A rational local energy for a sech-type well on the line

(a) A particle on the line has H = −d²/dx² + V with V = −20 sech⁶x (ħ²/2m = 1). E₀ is its lowest energy. Bound E₀ by Barta's inequality, with a polynomial factor in the positive function, and by a trial state.
(b) As in (a), with V = −36 sech⁶x.

Bounds are rounded outwards (lower ones down, upper ones up). Gaps and percentages come from the rounded numbers as printed.

(a) The ground state has no node, so work among even states. Put y = sech²x ∈ (0, 1], so that y′ = −2y tanh x, tanh²x = 1 − y and V = −20y³.

If ψ > 0 and U = Hψ/ψ, the energy of any gψ is ∫ψ²(g′² + Ug²), so E₀ ≥ inf U.

Take ψ = φ = sech⁴x. Then
  ψ′/φ = −4 tanh x
  ψ″/φ = 16 − 20y
  U = −16 + 20y − 20y³
  U + 16 = 20y − 20y³ = y(1 − y)(20 + 20y) ≥ 0
so E₀ ≥ −16.

Take ψ = (1 + 3y)φ with φ = (sech x)^(7/2). Then
  ψ′/φ = (−7/2 − 33y/2) tanh x
  ψ″/φ = 49/4 + 75y − 429y²/4
  U = (−49/4 − 75y + 429y²/4 − 20y³ − 60y⁴)/(1 + 3y)
  (1 + 3y)(U + 15) = 11/4 − 30y + 429y²/4 − 20y³ − 60y⁴ = (1 − y)[(y − 1/6)²(92 + 60y) + 7/36 + 7y/4 + 8y²] ≥ 0
so E₀ ≥ −15.

Take ψ = (1 − y + 17y²/10)φ with φ = (sech x)^(18/5). It is positive, as 1 − y + 17y²/10 = (1/4)(y − 2)² + 29y²/20. Then
  ψ′/φ = (−18/5 + 28y/5 − 323y²/25) tanh x
  ψ″/φ = 324/25 − 1198y/25 + 16894y²/125 − 13889y³/125
  U = (−324/25 + 1198y/25 − 16894y²/125 + 11389y³/125 + 20y⁴ − 34y⁵)/(1 − y + 17y²/10)
  (10 − 10y + 17y²)(U + 163/12) = 187/30 + 10301y/30 − 336181y²/300 + 22778y³/25 + 200y⁴ − 340y⁵ = (1 − y)[y(y − 3/4)²(650 + 340y) + (1263/100)(y − 2/3)² + 151/300 + 419y/600] + 7/60 ≥ 0
so E₀ ≥ −163/12 > −13.584.

Upper bound. The mean energy of any trial state is at least E₀. The state ψ = (sech x)^a has ⟨yⁿ⁺¹⟩/⟨yⁿ⟩ = 2(a + n)/(2a + 2n + 1), and kinetic energy a²/(2a + 1). So ⟨H⟩ = a²/(2a + 1) − 160a(a + 1)(a + 2)/((2a + 1)(2a + 3)(2a + 5)), which has a minimum near a = 5.88, and a = 6 gives E₀ ≤ 36/13 − 3584/221 = −2972/221 < −13.447.

So −13.584 ≤ E₀ ≤ −13.447, a gap of 2.1% of the zero-point energy (6.53). Numerically (uncertified) E₀ ≈ −13.4653. On the same scale the lower bounds −16.000, −15.000 and −13.584 miss it by 39%, 24% and 1.8%, and the upper by 0.28%.

(b) Put y = sech²x ∈ (0, 1], so that y′ = −2y tanh x, tanh²x = 1 − y and V = −36y³.

Take ψ = φ = sech⁵x. Then
  ψ′/φ = −5 tanh x
  ψ″/φ = 25 − 30y
  U = −25 + 30y − 36y³
  U + 31 = 6 + 30y − 36y³ = (1 − y)(6 + 36y + 36y²) ≥ 0
so E₀ ≥ −31.

Take ψ = (1 + 4y)φ with φ = sech⁵x. Then
  ψ′/φ = (−5 − 28y) tanh x
  ψ″/φ = 25 + 166y − 224y²
  U = (−25 − 166y + 224y² − 36y³ − 144y⁴)/(1 + 4y)
  (1 + 4y)(U + 147/5) = 22/5 − 242y/5 + 224y² − 36y³ − 144y⁴ = (1 − y)[110(y − 1/5)² + 70y² + 144y³] ≥ 0
so E₀ ≥ −147/5 = −29.4.

Take ψ = (1 − 2y + 21y²/10)φ with φ = sech⁵x. It is positive, as 1 − 2y + 21y²/10 = (y − 1)² + 11y²/10. Then
  ψ′/φ = (−5 + 14y − 189y²/10) tanh x
  ψ″/φ = 25 − 128y + 2821y²/10 − 189y³
  U = (−25 + 128y − 2821y²/10 + 153y³ + 72y⁴ − 378y⁵/5)/(1 − 2y + 21y²/10)
  (10 − 20y + 21y²)(U + 1351/50) = 101/5 + 3698y/5 − 112679y²/50 + 1530y³ + 720y⁴ − 756y⁵ = (y − 4/5)²[(1 − y)(378/25 + 6228y/5 + 756y²) + 417563/105250] + (19881/2105)(y − 3241/3525)² ≥ 0
so E₀ ≥ −1351/50 = −27.02.

Upper bound. The state ψ = (sech x)^a has ⟨yⁿ⁺¹⟩/⟨yⁿ⟩ = 2(a + n)/(2a + 2n + 1), and kinetic energy a²/(2a + 1). So ⟨H⟩ = a²/(2a + 1) − 288a(a + 1)(a + 2)/((2a + 1)(2a + 3)(2a + 5)), which has a minimum near a = 8.49, and a = 17/2 gives E₀ ≤ 289/72 − 6783/220 < −26.817.

So −27.020 ≤ E₀ ≤ −26.817, a gap of 2.2% of the zero-point energy (9.17). Numerically (uncertified) E₀ ≈ −26.8319. On the same scale the lower bounds −31.000, −29.400 and −27.020 miss it by 45%, 28% and 2.1%, and the upper by 0.16%.